Magnetization steps of spins 1/2 on a polyhedron of 12 triangles and 4 quadrilaterals

All 12 sites have spin s = 1/2. H = Σ J Sᵢ·Sⱼ over 26 bonds:
J = 1 on the path 1–2–…–12, 1–3, 1–6, 1–10, 2–4, 2–6, 3–5, 3–9, 4–6, 5–8, 7–10, 7–11, 8–11, 8–12, 9–12, 10–12
Bound the lowest energy E(S) of each total spin. With M the total Sᶻ, which M are provably the ground state's in H − hM?

Bounds on E(S) are rounded outwards (lower ones down, upper ones up), and the largest ε is rounded up. Gaps, steps and percentages come from the printed numbers.

The polarized state has E(6) = 26×0.25 = 6.5. A magnon Σ uᵢS⁻ᵢ lowers this by ε if εuᵢ = Σⱼ J sⱼ(uᵢ − uⱼ). Here Σⱼ J sⱼ is 2 on {1,2,4,5,7,9,11,12} and 2.5 on {3,6,8,10}, which leads to ε(ε − 3/2)²(ε − 5/2)²(ε − 3)²(ε² − 6ε + 33/4)(ε³ − 6ε² + (41/4)ε − 4) = 0. The largest ε is the top root of ε² − 6ε + 33/4, just under 3.8661. Magnons are bosons whose hard cores and SᶻSᶻ repulsion (J > 0) only raise the energy, so E(6 − k) ≥ 6.5 − 3.8661k, and ε is the saturation field.

For S = 2, split H − M into solvable pieces and their symmetry images, whose minima add up to a lower bound. S(A) sums the spins on the sites A, and a ⊗ b → c gives the sizes of two spins and of their sum. M′ is a piece's own M:
  (1/4) S₁·S₂ − (1/4)M′ is least at 1/2 ⊗ 1/2 → 0: (1/4)×(−3/4) − (1/4)×0 = −3/16; likewise S₄·S₅, S₇·S₁₁ and S₉·S₁₂
  (1/4) S₂·S₄ − (1/4)M′ is least at 1/2 ⊗ 1/2 → 0: (1/4)×(−3/4) − (1/4)×0 = −3/16; likewise S₁₁·S₁₂
  (1/4) S₃·S(1,2,4,5,9) is least at 1/2 ⊗ 5/2 → 2: (1/4)×(−7/4) = −7/16; likewise S₆·S(1,2,4,5,7), S₈·S(5,7,9,11,12) and S₁₀·S(1,7,9,11,12)
  (3/16) S(1,2,3)² is least at spin 1/2: (3/16)×(3/4) = 9/64 [8 images]
  (3/16) S(2,3,4)² − (1/4)M′ is least at spin 1/2: (3/16)×(3/4) − (1/4)×(1/2) = 1/64; likewise S(2,4,6)², S(8,11,12)² and S(10,11,12)²
  (3/8) S(1,7)·S(6,10) − (3/8)M′ is least at 1 ⊗ 1 → 0: (3/8)×(−2) − (3/8)×0 = −3/4; likewise S(1,9)·S(3,10), S(3,8)·S(5,9) and S(5,7)·S(6,8)
Bonds in several pieces get their full J: 2×3/8 + 1/4 = 1 on 1–2, 1–3, 1–10, 2–3, 2–4 (and bonds equivalent by symmetry). The pieces' fields total 2×3/8 + 1/4 = 1 on 1, 3, 5…10; 4×1/4 = 1 on 2, 4, 11, 12. Subtract the squares' s(s+1) terms, 81/16. The sum is −4×3/16 − 2×3/16 − 4×7/16 + 8×9/64 + 4×1/64 − 4×3/4 − 81/16 = −39/4, so at M = S, E(S) ≥ −39/4 + S.

A moment bound minimizes ⟨H⟩ requiring only ⟨O†O⟩ ≥ 0 for spin polynomials O of a given degree (at degree 3, scalars and vectors on connected sites), and that S² acts as S(S+1) in the moments used. From degree 2 it also uses two facts about a sector's lowest state: ⟨[H, Sᵢ·Sⱼ×Sₖ]⟩ = 0, and ⟨[O, [H, O]]⟩ ≥ 0 for O = Σ c Sᵢ·Sⱼ. At S = 2 the sizes are 15 (<0.1 s), 243 (0.3 s) and 1487 (4 s) moments. Certified bounds on E(S), with the pieces retuned for each S:
S | multiplets | magnons ≥ | pieces ≥ | degree 1 ≥ | degree 2 ≥ | degree 3 ≥ | trial ≤
5 | 11 | 2.633 | 2.500 | −5.032 | 2.633 | 2.633 | 2.634
4 | 54 | −1.233 | −1.500 | −8.079 | −0.747 | −0.704 | −0.701
3 | 154 | −5.099 | −4.875 | −10.501 | −3.439 | −3.370 | −3.354
2 | 275 | −8.965 | −7.750 | −11.395 | −5.415 | −5.394 | −5.389
1 | 297 | −12.831 | −8.500 | −11.744 | −6.213 | −6.064 | −5.998
0 | 132 | −16.697 | −8.500 | −11.287 | −6.668 | −6.628 | −6.626

Relative to the spectrum's width, about 6.5 + 6.626 = 13.126, the worst gaps to the trial energies are 77% for magnons (at S = 0), 19% for pieces (at S = 1), 58% for degree 1 (at S = 5), 1.6% for degree 2 (at S = 1) and 0.50% for degree 3 (at S = 1).

M = S is lowest wherever its trial energy − hS is below the lower bound − hS′ of every other spin S′. That proves these steps below saturation:
  M = 0 between h = 0 and −6.064 + 6.626 = 0.562
  M = 2 between h = −5.389 + 6.064 = 0.675 and −3.37 + 5.389 = 2.019
  M = 3 between h = −3.354 + 5.394 = 2.04 and −0.704 + 3.354 = 2.65
  M = 4 between h = −0.701 + 3.37 = 2.669 and 2.633 + 0.701 = 3.334
  M = 5 between h = 2.634 + 0.704 = 3.338 and 6.5 − 2.634 = 3.866
The widest of these, at 1/3 of the full M, spans 35% of the saturation field. The table leaves M = 1 undecided.